The one-dimensional soft-Coulomb model of H₃

Three electrons on a continuous line repel by w(r) = 1/√(r² + 0.25), in atomic units. Fixed nuclei of charges 1, 1 and 1 at x = −2.5, 0 and 2.5 attract each with v(x) = −1/√((x + 2.5)² + 0.25) − 1/√(x² + 0.25) − 1/√((x − 2.5)² + 0.25). E is the lowest doublet, and E′ the lowest quartet. Nuclear repulsion is not included.

Bounds, including those on v and orbital energies, are rounded outwards (lower ones down, upper ones up). Gaps come from the printed numbers.

Cutting the line at ±9 with Neumann conditions can only lower E, and v ≥ −0.352 outside. With one, two or three electrons out there, their repulsion dropped and the rest bounded as below, the energy is at least −3.603 − 0.352 = −3.955, −2.099 − 2 × 0.352 = −2.803 or −3 × 0.352 = −1.056. So a lower bound for |x| < 9 holds on the whole line, up to −3.955.

At the nuclei, v(0) = −1/√6.5 − 2 − 1/√6.5 = −2.784 and v(2.5) = −1/√25.25 − 1/√6.5 − 2 = −2.591. Inside the cuts, orbitals 1 to 5 have energies of at least −2.099, −1.824, −1.619, −0.917, −0.647. Dropping w gives E ≥ −2 × 2.099 − 1.824 = −6.022.

A preliminary trial state gives E ≤ −4.54. Bazley's inequality w ≥ P[P(w + c)⁻¹P]⁻¹P − c holds for any projection P and shift c > 0. If P keeps the orbital products with energy under the cutoff −4.54 + 3c, all others stay at or above −4.54, and a finite matrix gives the bound. Projected singly, the pairs in the orbitals (1,1,2), even or odd under exchange, would trade means for harmonic means:
pair | number | ⟨w⟩ | 1/⟨1/(w + 0.15)⟩ − 0.15
(1,1) even | 1 | 0.930 | 0.679
(1,2) odd | 1.5 | 0.592 − 0.200 ≈ 0.392 | 0.341
(1,2) even | 0.5 | 0.592 + 0.200 ≈ 0.792 | 0.589
First order is about −6.022 + 0.930 + 1.5 × 0.392 + 0.5 × 0.792 ≈ −4.108. The cutoff −4.09 keeps 36 doublets and gives −4.567. The best trial state's main configurations in the first eight orbitals have these uncertified weights.
orbitals | energy | in that matrix's lowest state | in the best trial state
(1,1,2) | −2 × 2.099 − 1.824 = −6.022 | 0.6032 | 0.5727
(1,2,3) | −2.099 − 1.824 − 1.619 = −5.542 | 0.3004 | 0.3092
(2,3,3) | −1.824 − 2 × 1.619 = −5.062 | 0.0502 | 0.0576
(1,1,4) | −2 × 2.099 − 0.917 = −5.115 | 0.0261 | 0.0280
(1,3,4) | −2.099 − 1.619 − 0.917 = −4.635 | 0.0108 | 0.0135
(1,2,5) | −2.099 − 1.824 − 0.647 = −4.570 | 0.0052 | 0.0067
(3,3,4) | −2 × 1.619 − 0.917 = −4.155 | 0.0023 | 0.0030
all others | – | 0.0018 | 0.0093

Rayleigh–Ritz with walls at ±9 gives upper bounds, and gaps are relative to w's effect, 1.47.
c | cutoff | Neumann states | lower | upper | gap | time
0.15 | −4.09 | 36 | −4.567 | −4.535 | 2.2% | 30 ms
0.5 | −3.04 | 109 | −4.5563 | −4.5485 | 0.53% | 40 ms
1 | −1.54 | 342 | −4.5531 | −4.5500 | 0.21% | 80 ms
2 | 1.46 | 1179 | −4.55149 | −4.55068 | 0.055% | 0.66 s
So −4.55149 ≤ E ≤ −4.55068. Removing electrons in turn (the least spin is lowest, by Lieb–Mattis) leaves H₃⁺ in [−3.60216, −3.60214], costing 0.94852 to 0.94935, then H₃²⁺ in [−2.09893, −2.09892], costing 1.50321 to 1.50324.

The same method encloses the other state.
state | bound without w (inside the cuts) | main orbitals and weight | lower | upper | minus E
lowest quartet | −5.542 | (1,2,3), 95% | −4.44232 | −4.44209 | [0.10836, 0.10940]

Moving the three nuclei gives:
spacings | nuclear repulsion | that plus E | E′ − E
1.5, 1.5 | 2w(1.5) + w(3) = 1.5937 | [−3.7480, −3.7412] | [0.5523, 0.5617]
2, 2 | 2w(2) + w(4) = 1.2182 | [−3.6430, −3.6395] | [0.2676, 0.2725]
2.5, 2.5 | 2w(2.5) + w(5) = 0.983472 | [−3.56802, −3.56720] | [0.10836, 0.10940]
3, 3 | 2w(3) + w(6) = 0.8237 | [−3.5370, −3.5359] | [0.03793, 0.03927]
4, 4 | 2w(4) + w(8) = 0.6209 | [−3.52607, −3.52596] | [0.00383, 0.00401]
The total rises at each step outwards.